Grand potential of free fermions on a three-dimensional net with coordination 5 and 6 at T = 1/2

The infinite net has sites A, B, C and D in each cell (r₁,r₂,r₃). The bonds are A–B, A–B(1,0,0), A–D, A–D(0,1,0), A–D(0,0,−1), A–D(0,1,−1), B–C, B–C(0,1,0), B–C(0,0,−1), C–D, C–D(−1,0,0) and their translates, where a bare letter means cell 0. Spinless fermions hop with the one-particle matrix h, whose elements are −1 on every bond, with site energies 2 measured from the chemical potential. With Boltzmann's constant 1, bound W = 1 − T ln 2 − Ω, where Ω is the grand potential per site.

Bounds are rounded outwards (lower ones down, upper ones up), and the gaps between them come from the printed numbers.

Over h's eigenvalues ε, Ω = ⟨ε⟩/2 − T⟨ln 2cosh(ε/2T)⟩. So W is the mean of g(x) = (1/2) ln cosh(√x) over the spectrum of x = h². As a sum of T ln(1 + x/ν²) over Matsubara frequencies ν, g has derivatives of alternating sign. The largest absolute row sum of h is 8, so x ≤ 64.

Summing the squares in a row of hᵏ gives the diagonal of h²ᵏ.
At A and D, h²: 2² + 6×1² = 10; h⁴: 10² + 6×4² + 10×2² + 8×1² = 244; h⁶: 44² + 3×27² + 3×25² + 10×12² + 8×6² + 4×5² + 4×4² + 18×3² + 4×2² + 8×1² = 8076.
At B and C, h²: 2² + 5×1² = 9; h⁴: 9² + 5×4² + 6×2² + 10×1² = 195; h⁶: 38² + 2×25² + 3×23² + 6×12² + 10×6² + 4×5² + 5×4² + 10×3² + 4×2² + 12×1² = 5803.

For k = 0, 1, …, the moments mₖ = ⟨xᵏ⟩ begin 1, 19/2, 439/2, 13879/2, 515871/2, 21083449/2, 915955519/2, 41514597521/2. The means of (64 − x)xᵏ begin 109/2, 777/2, 14217/2, 372385/2, 11932295/2, 433385217/2.

A Gauss, Radau or Lobatto rule replaces the spectrum by a few weighted nodes with the same moments up to order K, fixing none, one or both ends of x's range as nodes. The others are the roots of a polynomial that is orthogonal under the weight which vanishes at those ends. The rule integrates a Hermite interpolant of g, whose remainder has one sign, so rules with a node at 0 give lower bounds and the others upper bounds.
K = 1: Lobatto gives (109/128) g(0) + (19/128) g(64), so W ≥ 0.542.
   Gauss gives g(19/2), so W ≤ 1.196.
K = 2: Radau gives (517/878) g(0) + (361/878) g(439/19), so W ≥ 0.845.
   Radau gives 0.9583 g(777/109) + 0.04170 g(64) ≈ 0.9495 + 0.1523, so W ≤ 1.102.
K = 3: Lobatto gives 0.5198 g(0) + 0.4646 g(677/37) + 0.01562 g(64) ≈ 0 + 0.8327 + 0.0571, so W ≥ 0.889.
   Gauss, from the roots of 517x² − 19417x + 70980, gives 0.8161 g(4.104) + 0.1839 g(33.45) ≈ 0.551 + 0.468, so W ≤ 1.019.
K = 4: Radau, from the roots of 17745x² − 927167x + 8460182, gives 0.41927 g(0) + 0.48806 g(11.78) + 0.092667 g(40.47) ≈ 0 + 0.6687 + 0.2626, so W ≥ 0.931.
   Radau, from the roots of 236481x² − 7385839x + 21805014, gives 0.75836 g(3.301) + 0.23479 g(27.931) + 0.0068512 g(64) ≈ 0.4360 + 0.5391 + 0.0250, so W ≤ 1.001.

Gaps are relative to the last row's midpoint, W ≈ 0.962, and some odd K are skipped.
K | W ≥ | W ≤ | gap/W
5 | 0.941 | 0.980 | 4.1%
6 | 0.951 | 0.974 | 2.4%
7 | 0.954 | 0.968 | 1.5%
8 | 0.9581 | 0.9659 | 0.81%
10 | 0.9605 | 0.9634 | 0.30%
12 | 0.9614 | 0.9626 | 0.12%
14 | 0.96176 | 0.96218 | 0.044%
These rules and 14 exact moments took 0.6 s. The high-temperature series begins 19/8 − 439/48 + 13879/180 − 974423/1120 ≈ −799.7, with growing terms. At K = 8, knowing only x ≤ 128 gives W ≤ 0.9669, and having no ceiling W ≤ 0.9677, which multiply the gap by 1.1 and 1.2.

Now reverse the hopping's sign on the bond A–B and its translates.
At A and D, h²: 2² + 6×1² = 10; h⁴: 10² + 6×4² + 7×2² + 8×1² = 232; h⁶: 44² + 5×25² + 19² + 7×12² + 8×6² + 2×5² + 2×4² + 10×3² + 3×2² + 18×1² = 6920.
At B and C, h²: 2² + 5×1² = 9; h⁴: 9² + 5×4² + 3×2² + 10×1² = 183; h⁶: 38² + 25² + 3×21² + 19² + 3×12² + 10×6² + 2×5² + 2×4² + 2×3² + 6×2² + 22×1² = 4691.
The moments become 1, 19/2, 415/2, 11611/2, 372383/2, 13018729/2, …, first differing at m₂. With the same K for both models, it takes K = 10 to prove that this raises Ω, by W ≤ 0.9600 against the old bound, W ≥ 0.9605.